Raising a lower bound with T1 and T2 operators, a few at a time: 8 electrons in 6 orbitals of carbon suboxide with its C3–C4 bond stretched to 2.50 Å

Carbon suboxide (C₃O₂, SMILES O=C=C=C=O, with its heavy atoms numbered from the left), with its C3–C4 bond stretched from 1.27 to 2.50 Å. It lies along z. Bond lengths in Å: C2–C3 1.27; C4–O5 1.16. We keep 8 electrons in 6 localized RHF/6-31G orbitals, and freeze the other 26. Filled in the mean field: 1 = πx(C4–O5), 2 = πy(C4–O5), 3 = πx(C2–C3), 4 = πy(C2–C3). Empty: 5 = πx*(C4–O5), 6 = πy*(C4–O5).

Let a_p and b_p remove an up and a down electron from orbital p, and E_pq = a_p†a_q + b_p†b_q. Then H = Σ h_pq E_pq + ½ Σ (pq|rs) (E_pq E_rs − δ_qr E_ps) is defined by these rounded integrals, with h_pq = h_qp and (pq|rs) = (qp|rs) = (rs|pq). Any others are set to zero. That can drop small repulsion integrals, apart from their mean field, which we add to h. With that and the rounding, this H is only a model of the active space. Energies are in millihartree.
h11 = −3047, h22 = −3047, h33 = −2389, h44 = −2389, h55 = −2453, h66 = −2453, h13 = 2, h15 = 222, h24 = 2, h26 = 222
(11|11) = 634, (11|22) = 580, (11|33) = 145, (11|44) = 144, (11|55) = 520, (11|66) = 485, (22|22) = 634, (22|33) = 144, (22|44) = 145, (22|55) = 485, (22|66) = 520, (33|33) = 494, (33|44) = 452, (33|55) = 176, (33|66) = 175, (44|44) = 494, (44|55) = 175, (44|66) = 176, (55|55) = 566, (55|66) = 519, (66|66) = 566
(12|12) = 27, (15|15) = 148, (16|16) = 14, (25|25) = 14, (26|26) = 148, (34|34) = 21, (35|35) = 3, (46|46) = 3, (56|56) = 24
(11|15) = −119, (11|26) = −102, (11|35) = 17, (11|46) = 16, (22|15) = −102, (22|26) = −119, (22|35) = 16, (22|46) = 17, (33|13) = −4, (33|15) = 23, (33|24) = −4, (33|26) = 23, (33|35) = −23, (33|46) = −20, (44|13) = −4, (44|15) = 23, (44|24) = −4, (44|26) = 23, (44|35) = −20, (44|46) = −23, (55|13) = 6, (55|15) = 23, (55|24) = 5, (55|26) = 15, (55|35) = 20, (55|46) = 18, (66|13) = 5, (66|15) = 15, (66|24) = 6, (66|26) = 23, (66|35) = 18, (66|46) = 20
(12|16) = −9, (12|25) = −9, (12|56) = 17, (13|15) = 5, (13|26) = 4, (15|24) = 4, (15|26) = 120, (15|35) = 2, (16|25) = 14, (16|56) = 4, (24|26) = 5, (25|56) = 4, (26|46) = 2, (34|36) = −2, (34|45) = −2, (35|46) = 3

E₀ is the lowest energy of this finite-basis H for 8 electrons with total spin 0. ⟨H⟩ is linear in the moments γ_pq = ⟨E_pq⟩ and Γ(pq|rs) = ⟨E_pq E_rs⟩ − δ_qr γ_ps, the spin-free one- and two-electron reduced density matrices (RDMs). As H is real, we can take the state to be real, with γ_pq = γ_qp and Γ(pq|rs) = Γ(rs|pq) = Γ(qp|sr). Minimizing ⟨H⟩ over all values of the moments that meet a chosen set of necessary conditions is a semidefinite program, and gives a lower bound (the variational 2-RDM method, or bootstrap).

Our operators are the excitations E_pq, the triplet excitations M_pq = √6 b_p†a_q, the singlet pairs S_pq = b_q a_p + b_p a_q, the triplet pairs T_pq = √6 a_q a_p, the hole pairs S† and T†, and c_p = √2 a_p and c†. The square roots only clear fractions. Averaging a state over all directions of its spin leaves γ and Γ unchanged, so we always do so, for trial states too. Then γ and Γ determine the averages of our operators' products, through ⟨a_p†a_q⟩ = γ_pq/2, ⟨a_p†b_r†b_s a_q⟩ = [2Γ(pq|rs) + Γ(ps|rq)]/6 and ⟨a_p†a_r†a_s a_q⟩ = [Γ(pq|rs) − Γ(ps|rq)]/6, and the same with a and b exchanged.

The N-representability conditions that we impose are:
- Sum rules, two for the number of electrons and one for the total spin: Σ γ_pp = 8, Σ_r Γ(pq|rr) = 7γ_pq and Σ_r Γ(pr|rq) = −2γ_pq.
- The square O†O has ⟨O†O⟩ ≥ 0 for every real combination O of the operators in a chosen basis, so that their moment matrix ⟨A†B⟩ is positive semidefinite. It has a block for each type of operator, and the constant 1 counts as type E. Complete blocks give the P (S, T), Q (S†, T†) and G (E, M) conditions.

For a cubic operator O, the three-body terms cancel in the anticommutator {O†, O} = O†O + OO†, which we take as its square. So ⟨{O†, O}⟩ ≥ 0 is one more condition on the same moments (Erdahl). Cubic operators in the basis get blocks of their own, with entries ⟨{A†, B}⟩. The blocks Ec and Ma hold the products E_pq c_r (spin 1/2) and M_pq a_r (spin 3/2), and if complete they give the T2 condition. Sc and Ta hold S_pq c_r (spin 1/2) and T_pq a_r (spin 3/2), and give T1. Not all are independent, as S_pq c_r + S_qr c_p + S_rp c_q = 0. As in the T2′ condition, block Ec can also take linear operators L′ and L″, through ⟨(O + L′)†(O + L′) + (O + L″)(O + L″)†⟩ ≥ 0. We still write this as ⟨{O†, O}⟩, counting L′ and L″ among O's terms and marking them, as in c1′ and c1″.

This H is small enough to diagonalize, so we do that first. To make a trial state, we take the main kets of the exact lowest state, and optimize and round their amplitudes. This trial state, which we don't normalize, gives an upper bound. In its kets, pq creates the singlet pair a_p†b_q† + a_q†b_p†, and pp creates a_p†b_p†.
ψ = 1000|11 22 33 44⟩ − 124|11 33 44 66⟩ − 124|22 33 44 55⟩ − 69|15 26 33 44⟩ + 31|11 26 33 44⟩ + 31|15 22 33 44⟩ + 24|15 33 44 66⟩ + 24|26 33 44 55⟩ + 21|12 33 44 56⟩ + 16|33 44 55 66⟩ − 14|11 33 44 55⟩ − 14|22 33 44 66⟩ − 2|11 22 35 46⟩ + 2|11 24 33 66⟩ + 2|13 22 44 55⟩
Its energy is U ≈ −13217.907, and its correlation energy, counted from its first ket, is 74. The orbitals hold 1.94, 1.94, 2.00, 2.00, 0.06 and 0.06 electrons. By the gap we mean U minus the lower bound, and by a gain or loss a rise or fall of the lower bound. We also use E₀ to judge our progress and decide when to stop.

We start with every linear and quadratic operator in the basis. The bound is then −13220.139.

At each step we look for single operators or small groups that would rule out the current minimizer, and shortlist them, mainly by cheap estimates that use ψ. We try each candidate by solving again, and keep the one that raises the bound most per operator. Those that we show or work through are picked afterwards: the winner, and a sample that favours large gains and violations. Choices are made before rounding, and ties or very near ties are broken arbitrarily. Gains, losses and computed bounds follow from the rounded gaps, so a very small gain or loss shows as zero. Moments, matrix entries, weights and other diagnostics are each rounded from unrounded values, so they can disagree in the last digits, or show as zero when small. Numbers are computed in floating point unless they are called proved. Proved bounds are rounded outwards, and the windows between them come from the printed numbers, as do percentages. By the minimizer we mean the optimal moments, taken near their analytic centre if they aren't unique.

The dual solution is a certificate: it writes ⟨H⟩ as the bound plus nonnegative terms, such as weighted squares. A term's slack is its value in ψ, so the slacks add up to the gap and show where the bound, or ψ, falls short. In a tight certificate, an operator's square can therefore have a large weight only if the operator nearly annihilates ψ. A certificate's split into squares isn't unique, so squares that we quote in different places can come from different splits.

Step 1. The gap is 2.232. We try 24 candidates, and show 6.
Terms with most slack, taking at most one from each block: the square of E15 + E26 − 0.45 E11 + 1.66 + … with weight 183 has 1.8.
Gains from some candidates: M11a2, M51a2 and M51a6 → 0.068; M11a2, M51a2, M51a6 and M62a6 → 0.075; M12a6 and M22a5 → 0.016; S11c2, S11c6, S15c2, S25c1 and S55c2 → 0.130; S11c6, S15c6, S16c5, S55c2 and S55c6 → 0.136; S26c5 and S55c1 → 0.011.
A larger group can help where its members can't. So when progress is slow, we may also add many of a block's operators at once, and repeatedly drop those that the certificate needs least. Of the groups along the way that are small enough for one step (never over 14) and keep over 15% of the gain that the pruning starts with, we take the one that gains most per operator. Blocks that are hardly violated or lack fewer than four operators are left out. A dash means that the operators added gain too little to be worth pruning, or that pruning left no such group. In blocks Ec, Ma and Sc the pruning starts from only 64 of the missing operators.
block | lowest eigenvalue if complete | missing operators | gain from all | group left by pruning | its gain | per operator
Ec | −0.0091 | 228 | 1.771 | E11c1, E15c1, E15c5, E21c2, E22c1, E22c5, E25c6, E26c1, E26c5, E33c1, E55c1, E55c5, E62c1, E62c5 | 0.290 | 0.021
Ma | −0.0037 | 90 | 0.278 | M21a2, M21a6, M52a6, M61a2, M62a5 | 0.177 | 0.035
Sc | −0.0040 | 90 | 0.275 | S11c6, S15c6, S16c5, S55c2, S55c6, S66c2 | 0.201 | 0.034
We keep M21a2, M21a6, M52a6, M61a2 and M62a5.

Step 2. The gap is 2.055. We try 44 candidates, and show 7.
Gains from some candidates: M12a6 → 0.010; M21a4 → 0.005; M22a5 → 0.002; M51a5 → 0.011; M52a4 → 0.003; S11c5, S16c2 and S22c5 → 0.004; S11c6, S22c6 and S25c1 → 0.013.
We again add many operators at once and prune them. In blocks Ec, Ma and Sc the pruning starts from only 64 of the missing operators.
block | lowest eigenvalue if complete | missing operators | gain from all | group left by pruning | its gain | per operator
Ec | −0.0089 | 228 | 1.594 | E11c2, E11c6, E12c1, E15c2, E16c5, E22c2, E22c6, E26c6, E33c2, E44c6, E51c2, E52c1, E62c2, E62c6 | 0.213 | 0.015
Ma | −0.0027 | 85 | 0.101 | M11a2, M51a2, M51a6, M55a6, M61a5, M62a6 | 0.051 | 0.0085
Sc | −0.0032 | 90 | 0.098 | S11c5, S16c2, S22c1, S22c5, S25c6, S26c5, S55c1, S66c1, S66c5 | 0.052 | 0.0058
We keep E11c2, E11c6, E12c1, E15c2, E16c5, E22c2, E22c6, E26c6, E33c2, E44c6, E51c2, E52c1, E62c2 and E62c6.

If a square averages to −v at the minimizer, forcing it up to zero should raise the bound by about kv²/2, where k is its stiffness. A new operator often gains more than that, since it allows other squares too. One extra solve gives the stiffness of every square: 1/k = gᵀ(∇²Φ)⁻¹g, where g is the gradient of that average with respect to the independent moments, and Φ = −μ Σ log det is the interior-point solver's barrier, summed over the blocks and scalar inequalities, at the central path's point with μ = gap/200.

Step 3. The gap is 1.842. We try 30 candidates, and show 7.
Slack in each block or other part of the certificate, leaving out any that rounds to zero: E 1.28, M 0.10, S 0.05, S† 0.10, T† 0.03, Ec 0.23, Ma 0.05.
The minimizer has Γ(12|21) = −1.875 (−1.885 in ψ; coefficient 27 in ⟨H⟩, counting every term with this moment) and γ26 = 0.036 (0.030 in ψ; coefficient 444 in ⟨H⟩). For A = M21a2, B = M22a5, C = M21a6 and D = M62a5,
⟨{A†, A}⟩ = 3γ22 − Γ(11|22) − 2Γ(12|21) − 3Γ(22|22) = 0.0604
⟨{A†, B}⟩ = 2Γ(12|25) + Γ(15|22) = −0.0008, ⟨{B†, B}⟩ = 3γ22 − 3Γ(22|22) − Γ(22|55) − 2Γ(25|52) = 0.1067
⟨{A†, C}⟩ = Γ(11|26) − Γ(12|61) − 3Γ(22|26) = −0.0149, ⟨{B†, C}⟩ = Γ(12|65) − Γ(15|62) = −0.1441, ⟨{C†, C}⟩ = 3γ22 − 2Γ(11|22) + Γ(11|66) − Γ(12|21) − Γ(16|61) − 2Γ(22|66) − Γ(26|62) = 0.1991
⟨{A†, D}⟩ = Γ(12|65) + 2Γ(15|62) = 0.1076, ⟨{B†, D}⟩ = 3γ26 − 3Γ(22|26) − Γ(25|56) − 2Γ(26|55) = −0.0147, ⟨{C†, D}⟩ = 0, ⟨{D†, D}⟩ = 3γ66 + Γ(22|55) − 2Γ(22|66) − Γ(25|52) − Γ(26|62) − 2Γ(55|66) − Γ(56|65) = 0.199
So O = A + 0.9B + 0.7C − 0.5D has ⟨{O†, O}⟩ = −0.0041, against 0.0032 in ψ.
Adding M22a5 would give the enlarged matrix the lowest eigenvalue −0.0029, whose eigenvector's square has stiffness 12000, which suggests a gain of 0.050. It gains 0.092.
Other candidates:
add | lowest eigenvector of the enlarged matrix | eigenvalue −v | eigenvector's square in ψ | k | kv²/2 | gain
E12c5 | 0.6 E44c6 + 0.4 E15c2 − 0.3 E22c6 − 0.1 E12c5 + … | −0.00058 | 0.00094 | 410000 | 0.069 | 0.122
E26c2, c6′ | 0.6 c6′ − 0.4 E22c2 + 0.4 E26c2 + 0.4 E44c6 + … | −0.0026 | 0.0018 | 52000 | 0.18 | 0.371
E51c6, c6′ | 0.5 c6′ + 0.4 E33c2 + 0.4 E62c6 − 0.3 E11c2 + … | −0.0031 | 0.0010 | 21000 | 0.10 | 0.317
c2′ | 0.5 c2′ − 0.5 E22c2 + 0.4 E44c6 + 0.3 E15c2 + … | −0.00019 | 0.00048 | 240000 | 0.004 | 0.015
c6″ | 0.6 c6″ − 0.5 E44c6 + 0.3 E22c2 − 0.3 E33c2 + … | −0.0011 | 0.00074 | 160000 | 0.10 | 0.165
M11a5 | 0.7 M11a5 − 0.6 M21a2 + 0.3 M62a5 − 0.1 M21a6 + … | −0.0036 | 0.00074 | 9900 | 0.064 | 0.095
We keep E26c2 and c6′.

Step 4. The gap is 1.471. We try 31 candidates, and show 9.
The minimizer has Γ(12|25) = −0.0452 (−0.0424 in ψ; coefficient −18 in ⟨H⟩). For A = M11a5, B = M21a2, C = M62a5 and D = M61a2,
⟨{A†, A}⟩ = 3γ11 − 3Γ(11|11) − Γ(11|55) − 2Γ(15|51) = 0.0049
⟨{A†, B}⟩ = −2Γ(12|25) − Γ(15|22) = 0.0026, ⟨{B†, B}⟩ = 3γ22 − Γ(11|22) − 2Γ(12|21) − 3Γ(22|22) = 0.0613
⟨{A†, C}⟩ = −Γ(11|26) − 2Γ(12|61) = 0.0024, ⟨{B†, C}⟩ = Γ(12|65) + 2Γ(15|62) = 0.1062, ⟨{C†, C}⟩ = 3γ66 + Γ(22|55) − 2Γ(22|66) − Γ(25|52) − Γ(26|62) − 2Γ(55|66) − Γ(56|65) = 0.190
⟨{A†, D}⟩ = −Γ(15|26) − 2Γ(16|25) = 0.141, ⟨{B†, D}⟩ = 3γ26 − 2Γ(11|26) − Γ(12|61) − 3Γ(22|26) = −0.181, ⟨{C†, D}⟩ = Γ(12|25) − Γ(15|22) + 2Γ(15|66) + Γ(16|65) = −0.170, ⟨{D†, D}⟩ = 3γ66 + Γ(11|22) − 2Γ(11|66) − Γ(12|21) − Γ(16|61) − 2Γ(22|66) − Γ(26|62) = 5.64
So O = A − B + 0.5C − 0.04D has ⟨{O†, O}⟩ = −0.0052, against 0.0011 in ψ.
Adding M11a5 would give eigenvalue −0.0029 and stiffness 9500, so we expect 0.040. It gains 0.048.
Other candidates:
add | eigenvector | −v | in ψ | k | kv²/2 | gain
E12c5 | 0.6 E44c6 + 0.3 E33c2 − 0.3 E22c2 − 0.1 E12c5 + … | −0.00078 | 0.0011 | 210000 | 0.064 | 0.135
E12c5, E15c6, E55c6 | 0.5 E62c6 + 0.5 E15c2 − 0.3 E26c2 + 0.3 E55c6 + … | −0.0037 | 0.00090 | 12000 | 0.082 | 0.180
E15c6 | 0.5 E62c6 + 0.4 E15c2 − 0.4 E26c2 + 0.1 E15c6 + … | −0.0022 | 0.00092 | 17000 | 0.041 | 0.047
E25c1 | 0.5 c6′ + 0.4 E15c2 + 0.4 E44c6 + 0.3 E25c1 + … | −0.00068 | 0.0010 | 71000 | 0.016 | 0.036
E65c5 | 0.5 E15c2 + 0.4 c6′ + 0.4 E44c6 − 0.09 E65c5 + … | −0.00017 | 0.00068 | 220000 | 0.003 | 0.013
E66c2 | 0.6 c6′ + 0.5 E44c6 − 0.2 E22c6 + 0.2 E66c2 + … | −0.00020 | 0.0014 | 130000 | 0.003 | 0.007
M12a6 | 0.7 M12a6 + 0.6 M21a2 − 0.3 M62a5 + 0.2 M52a6 + … | −0.0039 | 0.0010 | 2500 | 0.019 | 0.019
S16c5, S56c1 | 0.9 S16c5 − 0.4 S56c1 | −0.0013 | 0.00080 | 4600 | 0.004 | 0.003
We keep E12c5, which takes two electrons from πy(C4–O5) and πx*(C4–O5) and puts one into πx(C4–O5).

Step 5. The gap is 1.336. We try 30 candidates, and show 7.
Terms with most slack: the square of E15 + 0.42 E26 + 0.39 E44 − 1.1 + … with weight 173 has 0.79; the square of E44c6 − 0.66 E22c2 + 0.6 E33c2 + 0.55 c6′ + … with weight 99 has 0.28.
The minimizer has Γ(66|66) = 0.037 (0.032 in ψ). For A = M21a2, B = M61a6 and C = M61a2,
⟨{A†, A}⟩ = 3γ22 − Γ(11|22) − 2Γ(12|21) − 3Γ(22|22) = 0.06315
⟨{A†, B}⟩ = −Γ(22|66) − 2Γ(26|62) = −0.07915, ⟨{B†, B}⟩ = 3γ66 − Γ(11|66) − 2Γ(16|61) − 3Γ(66|66) = 0.09916
⟨{A†, C}⟩ = 3γ26 − 2Γ(11|26) − Γ(12|61) − 3Γ(22|26) = −0.188, ⟨{B†, C}⟩ = Γ(11|26) − Γ(12|61) − 3Γ(26|66) = 0.187, ⟨{C†, C}⟩ = 3γ66 + Γ(11|22) − 2Γ(11|66) − Γ(12|21) − Γ(16|61) − 2Γ(22|66) − Γ(26|62) = 5.64
So O = A + 0.78B + 0.01C has ⟨{O†, O}⟩ = −0.00027, against 0.00029 in ψ.
Adding M61a6 would give eigenvalue −0.00035 and stiffness 30000, so we expect 0.002. It gains 0.002.
Other candidates:
add | eigenvector | −v | in ψ | k | kv²/2 | gain
E15c6, E61c1 | 0.5 E62c6 + 0.4 E44c6 − 0.4 E11c6 + 0.4 E15c2 + … | −0.0029 | 0.00075 | 17000 | 0.071 | 0.139
E25c1 | 0.7 c6′ − 0.3 E22c2 + 0.3 E15c2 + 0.3 E25c1 + … | −0.00041 | 0.00087 | 43000 | 0.004 | 0.005
E51c6 | 0.5 E62c6 + 0.4 E33c2 − 0.4 E51c6 − 0.4 E11c2 + … | −0.0019 | 0.00047 | 19000 | 0.034 | 0.044
E61c1 | 0.6 c6′ + 0.4 E44c6 − 0.3 E22c2 + 0.03 E61c1 + … | −0.0011 | 0.00092 | 79000 | 0.048 | 0.090
M11a5 | 0.9 M11a5 − 0.4 M21a2 + 0.2 M62a5 − 0.2 M52a6 + … | −0.0021 | 0.00016 | 9700 | 0.021 | 0.016
S16c5, S56c1 | 0.9 S16c5 − 0.4 S56c1 | −0.0029 | 0.00076 | 3700 | 0.016 | 0.015
We keep E61c1, which takes two electrons from πx(C4–O5) and puts one into πy*(C4–O5).

Step 6. The gap is 1.246. We try 30 candidates, and show 8.
Slack by part: E 0.86, M 0.02, S 0.04, S† 0.04, T† 0.03, Ec 0.23, Ma 0.03.
The minimizer has Γ(66|66) = 0.038 (0.032 in ψ). For A = M21a2, B = M61a6 and C = M61a2,
⟨{A†, A}⟩ = 3γ22 − Γ(11|22) − 2Γ(12|21) − 3Γ(22|22) = 0.06085
⟨{A†, B}⟩ = −Γ(22|66) − 2Γ(26|62) = −0.07698, ⟨{B†, B}⟩ = 3γ66 − Γ(11|66) − 2Γ(16|61) − 3Γ(66|66) = 0.0967
⟨{A†, C}⟩ = 3γ26 − 2Γ(11|26) − Γ(12|61) − 3Γ(22|26) = −0.190, ⟨{B†, C}⟩ = Γ(11|26) − Γ(12|61) − 3Γ(26|66) = 0.189, ⟨{C†, C}⟩ = 3γ66 + Γ(11|22) − 2Γ(11|66) − Γ(12|21) − Γ(16|61) − 2Γ(22|66) − Γ(26|62) = 5.64
So O = A + 0.8B + 0.01C has ⟨{O†, O}⟩ = −0.00064, against 0.00037 in ψ.
Adding M61a6 would give eigenvalue −0.00073 and stiffness 34000, so we expect 0.009. It gains 0.011.
Other candidates:
add | eigenvector | −v | in ψ | k | kv²/2 | gain
E16c1 | 0.8 E16c1 − 0.3 E12c5 + 0.3 c6′ + 0.3 E11c6 + … | −0.0032 | 0.00033 | 6600 | 0.034 | 0.029
E21c5 | 0.6 E44c6 + 0.4 E26c2 − 0.4 E22c6 − 0.2 E21c5 + … | −0.00064 | 0.00080 | 130000 | 0.027 | 0.055
E56c1 | 0.4 E44c6 + 0.4 E15c2 + 0.4 E12c1 + 0.4 E56c1 + … | −0.00068 | 0.00031 | 29000 | 0.007 | 0.016
E65c5 | 0.6 E44c6 + 0.4 E26c2 − 0.4 E22c6 + 0.2 E65c5 + … | −0.00073 | 0.00067 | 130000 | 0.035 | 0.058
M11a2, M62a6 | M62a6 + 0.3 M11a2 | −0.0045 | 0.00076 | 2300 | 0.023 | 0.022
M11a5 | 0.8 M11a5 − 0.4 M21a2 − 0.2 M52a6 + 0.2 M62a5 + … | −0.0026 | 0.00019 | 7100 | 0.024 | 0.020
S16c5, S56c1 | 0.9 S16c5 − 0.4 S56c1 | −0.0051 | 0.00076 | 2300 | 0.030 | 0.024
We keep E65c5, which takes two electrons from πx*(C4–O5) and puts one into πy*(C4–O5). Since E65c5 takes an electron from the nearly empty πx*(C4–O5), and its adjoint takes an electron from the nearly empty πy*(C4–O5), both nearly annihilate ψ, and its square averages to only 0.061 there.

Step 7. The gap is 1.188. We try 29 candidates, and show 8.
For A = M11a5 and B = M21a6,
⟨{A†, A}⟩ = 3γ11 − 3Γ(11|11) − Γ(11|55) − 2Γ(15|51) = 0.0017
⟨{A†, B}⟩ = −2Γ(12|65) − Γ(15|62) = 0.029, ⟨{B†, B}⟩ = 3γ22 − 2Γ(11|22) + Γ(11|66) − Γ(12|21) − Γ(16|61) − 2Γ(22|66) − Γ(26|62) = 0.20
So O = A − 0.1B has ⟨{O†, O}⟩ = −0.0021, against 0.00094 in ψ.
Adding M11a5 would give eigenvalue −0.0032 and stiffness 9400, so we expect 0.048. It gains 0.047.
Other candidates:
add | eigenvector | −v | in ψ | k | kv²/2 | gain
E11c4 | 0.7 c6′ − 0.5 E44c6 − 0.3 E26c2 + 0.005 E11c4 + … | −0.00017 | 0.00034 | 98000 | 0.001 | 0.006
E15c6 | 0.5 E62c6 + 0.4 E44c6 + 0.4 E15c2 + 0.09 E15c6 + … | −0.0021 | 0.00060 | 15000 | 0.033 | 0.055
E16c1 | 0.8 E16c1 − 0.3 E12c5 + 0.3 c6′ + 0.3 E11c6 + … | −0.0029 | 0.00032 | 8400 | 0.035 | 0.026
E21c5 | 0.6 E21c5 + 0.5 E65c5 − 0.3 c6′ + 0.3 E26c2 + … | −0.00060 | 0.00056 | 65000 | 0.012 | 0.015
E51c6 | 0.5 E62c6 + 0.4 E33c2 − 0.4 E51c6 + 0.4 E44c6 + … | −0.0021 | 0.00052 | 18000 | 0.040 | 0.059
E56c1 | 0.5 E12c1 + 0.4 E56c1 + 0.4 E44c6 + 0.3 E33c2 + … | −0.0010 | 0.00042 | 24000 | 0.012 | 0.024
E61c5 | 0.7 c6′ + 0.3 E15c2 + 0.3 E61c5 − 0.2 E22c2 + … | −0.00053 | 0.0010 | 15000 | 0.002 | 0.004
We keep E51c6, which takes two electrons from πx(C4–O5) and πy*(C4–O5) and puts one into πx*(C4–O5).

Step 8. The gap is 1.129. We try 29 candidates, and show 7.
The minimizer has Γ(16|61) = −0.057 (−0.052 in ψ; coefficient 14 in ⟨H⟩). For A = E16c1, B = E12c5, C = E11c6 and D = E22c6,
⟨{A†, A}⟩ = 2γ11 − Γ(11|11) + Γ(11|66) + 2Γ(16|61) = 1.94659
⟨{A†, B}⟩ = Γ(15|62) = 0.08088, ⟨{B†, B}⟩ = 2γ11 − Γ(11|55) + 2Γ(12|21) + Γ(22|55) = 0.1785
⟨{A†, C}⟩ = −γ11 − Γ(11|11) = −3.85183, ⟨{B†, C}⟩ = Γ(12|65) = −0.0566, ⟨{C†, C}⟩ = 2γ11 + 2Γ(11|11) = 7.7037
⟨{A†, D}⟩ = −Γ(11|22) = −3.7830, ⟨{B†, D}⟩ = −Γ(12|65) = 0.0566, ⟨{C†, D}⟩ = 2Γ(11|22) = 7.5660, ⟨{D†, D}⟩ = 2γ22 + 2Γ(22|22) = 7.692
So O = A − 0.4B + 0.33C + 0.17D has ⟨{O†, O}⟩ = −0.00060, against 0.0030 in ψ.
Adding E16c1 would give eigenvalue −0.0030 and stiffness 8200, so we expect 0.037. It gains 0.033.
Other candidates:
add | eigenvector | −v | in ψ | k | kv²/2 | gain
E21c5 | 0.6 E21c5 + 0.5 E65c5 + 0.3 E62c6 − 0.3 c6′ + … | −0.0011 | 0.00045 | 23000 | 0.014 | 0.022
E56c5 | 0.6 E56c5 + 0.5 E12c5 − 0.3 E26c2 − 0.2 E33c2 + … | −0.0011 | 0.00054 | 45000 | 0.027 | 0.041
c6″ | 0.7 c6″ + 0.4 E26c2 − 0.3 E22c6 + 0.2 E62c6 + … | −0.00038 | 0.00031 | 75000 | 0.005 | 0.056
M11a5 | 0.9 M11a5 − 0.3 M52a6 − 0.2 M21a6 − 0.06 M21a2 + … | −0.0032 | 0.00024 | 11000 | 0.056 | 0.045
M11a5, M51a5, M65a6 | 0.7 M11a5 + 0.4 M65a6 − 0.4 M52a6 + 0.3 M51a5 + … | −0.0054 | 0.0010 | 3300 | 0.048 | 0.061
M61a6 | 0.8 M21a2 + 0.5 M52a6 + 0.4 M61a6 − 0.03 M62a5 + … | −0.00063 | 0.00024 | 35000 | 0.007 | 0.006
We keep c6″.

Step 9. The gap is 1.073. We try 30 candidates, and show 6.
Gains from some candidates: E15c6 → 0.033; E61c5 → 0.003; E66c2 → 0.048; M11a5 → 0.040; M11a5, M25a6 and M65a6 → 0.053; M51a5 → 0.014.
We again add many operators at once and prune them. In blocks Ec, Ma and Sc the pruning starts from only 64 of the missing operators.
block | lowest eigenvalue if complete | missing operators | gain from all | group left by pruning | its gain | per operator
Ec | −0.0071 | 207 | 0.612 | E15c6, c2′ | 0.100 | 0.050
Ma | −0.0057 | 85 | 0.137 | M11a5, M12a6, M22a5 | 0.071 | 0.024
Sc | −0.0062 | 90 | 0.126 | – | – | –
We keep E15c6 and c2′.

Step 10. The gap is 0.973. We try 29 candidates, and show 12.
(a) The minimizer has Γ(12|65) = −0.0558 (−0.0546 in ψ; coefficient 34 in ⟨H⟩). For A = E12c1, B = E56c1, C = c2′ and D = E11c2,
⟨{A†, A}⟩ = 2γ11 − Γ(11|11) + Γ(11|22) + 2Γ(12|21) = 1.9864
⟨{A†, B}⟩ = 2Γ(12|65) = −0.11163, ⟨{B†, B}⟩ = 2γ55 − Γ(11|55) + Γ(11|66) + 2Γ(56|65) = 0.1766
⟨A†C⟩ = Γ(12|21) = −1.88135, ⟨B†C⟩ = Γ(12|65) = −0.0558, ⟨C†C⟩ = γ22 = 1.9362
⟨{A†, D}⟩ = −γ11 − Γ(11|11) = −3.8533, ⟨{B†, D}⟩ = −Γ(12|65) = 0.0558, ⟨C†D⟩ = Γ(11|22) = 3.7831, ⟨{D†, D}⟩ = 2γ11 + 2Γ(11|11) = 7.707
So O = A + 0.8B + 0.72C + 0.14D has ⟨{O†, O}⟩ = −0.0016, against 0.0013 in ψ.
Adding E56c1 would give eigenvalue −0.0024 and stiffness 13000, so we expect 0.037. It gains 0.059.
(b) The minimizer has γ66 = 0.063 (0.060 in ψ) and Γ(16|61) = −0.056 (−0.052 in ψ; coefficient 14 in ⟨H⟩). For A = S16c5 and B = S56c1,
⟨{A†, A}⟩ = 4 − 2γ11 − 2γ55 − 2γ66 + Γ(11|55) + 2Γ(11|66) + 2Γ(16|61) + Γ(55|66) = 0.0079
⟨{A†, B}⟩ = −2 + γ11 + γ55 + γ66 − Γ(11|66) + Γ(15|51) − Γ(16|61) − Γ(55|66) − Γ(56|65) = 0.0242, ⟨{B†, B}⟩ = 4 − 2γ11 − 2γ55 − 2γ66 + Γ(11|55) + Γ(11|66) + 2Γ(55|66) + 2Γ(56|65) = 0.047
So O = A − 0.5B has ⟨{O†, O}⟩ = −0.0046, against 0.0010 in ψ.
Adding S16c5 and S56c1 would give eigenvalue −0.0038 and stiffness 3400, so we expect 0.025. They gain 0.023, though neither helps alone.
Gains from other candidates: E16c1 → 0.030; E16c1, E61c5 and E65c1 → 0.084; E25c5 → 0.019; E52c5 → 0.006; E55c6 → 0.044; E61c5 and E65c1 → 0.073; E66c6 → 0.048; M11a5 → 0.048; M12a6 → 0.020; M22a5 → 0.011.
We keep E56c1, which takes two electrons from πx(C4–O5) and πy*(C4–O5) and puts one into πx*(C4–O5). The new certificate has E56c1 in the square of c6″ + 0.84 c6′ − 0.29 E22c6 − 0.19 E11c6 − 0.13 E56c1 + …, with weight 393, and its cross terms with E56c1 supply 81 of the coefficient 444 of γ15 in ⟨H⟩.

Step 11. The gap is 0.914. We try 30 candidates, and show 9.
add | eigenvector | −v | in ψ | k | kv²/2 | gain
E16c1 | 0.6 E16c1 + 0.3 E12c1 − 0.3 E12c5 − 0.3 c6″ + … | −0.00088 | 0.00021 | 10000 | 0.004 | 0.010
E21c1, E61c5 | 0.7 E61c5 + 0.4 c6′ − 0.3 c6″ + 0.2 E44c6 + … | −0.0043 | 0.00067 | 5300 | 0.049 | 0.074
E25c1 | 0.6 E25c1 − 0.4 E12c1 − 0.3 E56c1 − 0.3 c2′ + … | −0.0011 | 0.00050 | 8000 | 0.005 | 0.010
E55c2 | 0.6 c2′ − 0.5 E62c6 − 0.4 E22c2 + 0.2 E55c2 + … | −0.00013 | 0.00014 | 230000 | 0.002 | 0.006
E56c5 | 0.6 c2′ − 0.5 E22c2 − 0.4 E62c6 − 0.3 E56c5 + … | −0.00021 | 0.00030 | 45000 | 0.001 | 0.004
E61c5 | 0.5 c6′ + 0.4 E61c5 − 0.4 c6″ + 0.3 E44c6 + … | −0.0028 | 0.0021 | 5400 | 0.021 | 0.052
E66c6 | 0.6 E66c6 + 0.5 E26c2 + 0.4 c6″ − 0.4 c6′ + … | −0.00043 | 0.000067 | 71000 | 0.007 | 0.017
M12a6, M22a5, M51a5 | 0.6 M12a6 + 0.6 M51a5 − 0.4 M21a2 − 0.3 M52a6 + … | −0.0031 | 0.0010 | 4500 | 0.022 | 0.069
M12a6, M51a5 | 0.7 M51a5 + 0.6 M12a6 − 0.4 M21a2 − 0.2 M52a6 + … | −0.0028 | 0.00058 | 3600 | 0.014 | 0.032
We keep E61c5, which takes two electrons from πx(C4–O5) and πx*(C4–O5) and puts one into πy*(C4–O5). Since E61c5 takes an electron from the nearly empty πx*(C4–O5), and its adjoint puts an electron into the nearly full πx(C4–O5), both nearly annihilate ψ, and its square averages to only 0.013 there. The new certificate has E61c5 in the square of c6″ − 0.68 c2′ − 0.58 E44c6 − 0.15 E61c5 + …, with weight 55, and its cross terms with E61c5 supply 12 of the coefficient 28 of Γ(16|52) in ⟨H⟩.

Step 12. The gap is 0.862. We try 38 candidates, and show 4.
Terms with most slack: the square of E15 + 0.56 E26 − 0.42 E11 + 1.89 + … with weight 106 has 0.58; the square of c6′ + 0.98 c6″ − 0.34 E22c6 − 0.27 E11c6 + … with weight 615 has 0.16.
Gains from some candidates: E21c1 → 0.022; E21c5 → 0.014; E25c1 → 0.020; E25c1 and E55c2 → 0.027.
We again add many operators at once and prune them. In blocks Ec, Ma and Sc the pruning starts from only 64 of the missing operators.
block | lowest eigenvalue if complete | missing operators | gain from all | group left by pruning | its gain | per operator
Ec | −0.0067 | 203 | 0.401 | – | – | –
Ma | −0.0034 | 85 | 0.074 | M11a5, M12a6, M51a5, M65a6 | 0.043 | 0.011
Sc | −0.0041 | 90 | 0.072 | S25c6, S26c1, S55c1, S56c2, S66c1, S66c5 | 0.022 | 0.0037
We keep E21c1, which takes two electrons from πx(C4–O5) and puts one into πy(C4–O5).

Step 13. The gap is 0.840. We try 41 candidates, and show 8.
add | eigenvector | −v | in ψ | k | kv²/2 | gain
E21c5 | 0.5 E21c5 − 0.5 c2′ + 0.4 E65c5 + 0.3 E12c1 + … | −0.00091 | 0.00040 | 15000 | 0.006 | 0.016
E25c1 | 0.6 E25c1 − 0.4 E12c1 − 0.3 c2′ + 0.3 E26c2 + … | −0.0014 | 0.00053 | 7500 | 0.007 | 0.019
E42c4 | 0.5 c2′ − 0.4 E62c6 − 0.3 E42c4 − 0.3 E22c2 + … | −0.000077 | 0.00011 | 320000 | 0.001 | 0.006
c4″ | 0.7 c4″ + 0.3 c6′ + 0.3 E15c2 − 0.3 E26c2 + … | −0.000086 | 0.00017 | 31000 | <0.001 | 0.001
M11a5 | 0.7 M11a5 − 0.5 M21a2 − 0.5 M52a6 + 0.2 M62a5 + … | −0.0010 | 0.00017 | 17000 | 0.009 | 0.012
M22a5 | 0.7 M52a6 + 0.5 M22a5 + 0.3 M21a6 + 0.3 M21a2 + … | −0.0019 | 0.00042 | 3300 | 0.006 | 0.017
S15c6, S22c6, S55c2 | 0.7 S22c6 − 0.6 S15c6 + 0.3 S55c2 | −0.0013 | 0.0022 | 1400 | 0.001 | 0.002
S26c5, S55c1 | S55c1 − 0.2 S26c5 | −0.00022 | 0.00034 | 6000 | <0.001 | 0.001
We keep E25c1, which takes two electrons from πx(C4–O5) and πx*(C4–O5) and puts one into πy(C4–O5). The new certificate has E25c1 in the square of c6″ + 0.45 c6′ + 0.29 E26c2 + 0.11 E25c1 + …, with weight 233, and its cross terms with E25c1 supply 15 of the coefficient 34 of Γ(12|56) in ⟨H⟩.

Step 14. The gap is 0.821. We try 38 candidates, and show 7.
Slack by part: E 0.58, M 0.02, S† 0.03, T† 0.01, Ec 0.17, Ma 0.01.
add | eigenvector | −v | in ψ | k | kv²/2 | gain
E52c5 | 0.6 E52c5 + 0.5 c2′ + 0.4 E12c1 − 0.2 E62c6 + … | −0.00045 | 0.000093 | 31000 | 0.003 | 0.010
E62c4 | 0.4 c6′ + 0.4 E62c6 − 0.4 E26c2 + 0.006 E62c4 + … | −0.00011 | 0.00032 | 210000 | 0.001 | 0.011
E65c1 | 0.6 E65c1 − 0.5 E61c5 + 0.3 E21c1 − 0.2 E25c1 + … | −0.00048 | 0.00019 | 23000 | 0.003 | 0.012
M12a6 | 0.8 M12a6 + 0.5 M21a2 − 0.3 M62a5 + 0.2 M52a6 + … | −0.0012 | 0.00012 | 7000 | 0.005 | 0.005
M51a5 | 0.9 M51a5 − 0.5 M21a2 − 0.1 M52a6 + 0.1 M62a5 + … | −0.00070 | 0.00017 | 9000 | 0.002 | 0.008
M52a5, M61a5, M62a6 | M61a5 + 0.2 M62a6 − 0.08 M52a5 | −0.00022 | 0.00011 | 11000 | <0.001 | 0.000
S11c5, S26c1 | S11c5 − 0.2 S26c1 | −0.00036 | 0.00037 | 6500 | <0.001 | 0.000
We keep E65c1, which takes two electrons from πx(C4–O5) and πx*(C4–O5) and puts one into πy*(C4–O5). The new certificate has E65c1 in the square of c6′ + 0.55 c2′ + 0.52 c6″ + 0.24 E65c1 + …, with weight 125.

With 33 operators added, the bound is −13218.716 and the gap is 0.809. We stop here, after trying two more steps and undoing them, because they gain little per operator. The first one's best candidate, E25c5, would gain only 0.008. Adding many operators at once and pruning them gives no better small group.

To judge what completing one block would gain, we can add up kv²/2 over the negative eigenvectors that it would have at the last minimizer:
block | lowest eigenvalue | Σ kv²/2 | gain
Ec | −0.0066 | 0.68 | 0.348
Ma | −0.0017 | 0.023 | 0.039
Sc | −0.0018 | 0.023 | 0.038
Ta | 0 | 0 | 0.000
Completing every cubic block would leave a gap of 0.461.

To see which of the first 13 choices still matter, we take each out of the final basis in turn:
operators | gain when added | loss if removed now
M21a2, M21a6, M52a6, M61a2, M62a5 | 0.177 | 0.030
E11c2, E11c6, E12c1, E15c2, E16c5, E22c2, E22c6, E26c6, E33c2, E44c6, E51c2, E52c1, E62c2, E62c6 | 0.213 | 1.228
E26c2, c6′ | 0.371 | 0.235
E12c5 | 0.135 | 0.196
E61c1 | 0.090 | 0.251
E65c5 | 0.058 | 0.071
E51c6 | 0.059 | 0.046
c6″ | 0.056 | 0.126
E15c6, c2′ | 0.100 | 0.148
E56c1 | 0.059 | 0.067
E61c5 | 0.052 | 0.017
E21c1 | 0.022 | 0.021
E25c1 | 0.019 | 0.014

The sum-of-squares certificate for the conditions that we chose, rounded to rational numbers and verified in exact arithmetic, proves E₀ ≥ −13218.716. These are some of its main squares:
weight | operator | slack
103 | E15 + 0.55 E26 − 0.39 E11 + 1.62 + … | 0.56
44 | S11† − 0.35 S15† + 0.16 S22† + 0.12 S55† + … | 0.02
795 | c6″ + 0.89 c6′ − 0.3 E22c6 − 0.2 E11c6 + … | 0.12
74 | c2′ − 0.52 E22c2 + 0.48 c6′ + 0.35 E44c6 + … | 0.02
21 | c6′ + 0.63 E44c6 − 0.54 E11c6 + 0.51 E62c6 + … | 0.02
20 | M21a2 + 0.99 M52a6 − 0.42 M62a5 − 0.06 M21a6 + … | 0.01
To see why S11† and S55† go together, note that S11†|22 33 44 55⟩ = S55†|11 22 33 44⟩. These kets have amplitudes −124 and 1000 in ψ, so they cancel in S11† + 0.12 S55†. Its square averages to 0.0066 in ψ, against 0.064 for S11† alone.
Note that (E11c6)†|11 22 33 44⟩ = (E44c6)†|11 22 33 44⟩. So this ket of ψ is annihilated by the adjoint of E11c6 − E44c6. Its square averages to 0.18 in ψ, against 7.7 for E11c6 alone.

With the trial state, we have proved −13218.716 ≤ E₀ ≤ −13217.907, a window of 0.809, or 1.1% of ψ's correlation energy. Our earlier diagonalization gave E₀ ≈ −13217.942, so the lower bound is off by 0.774 and the upper by 0.035.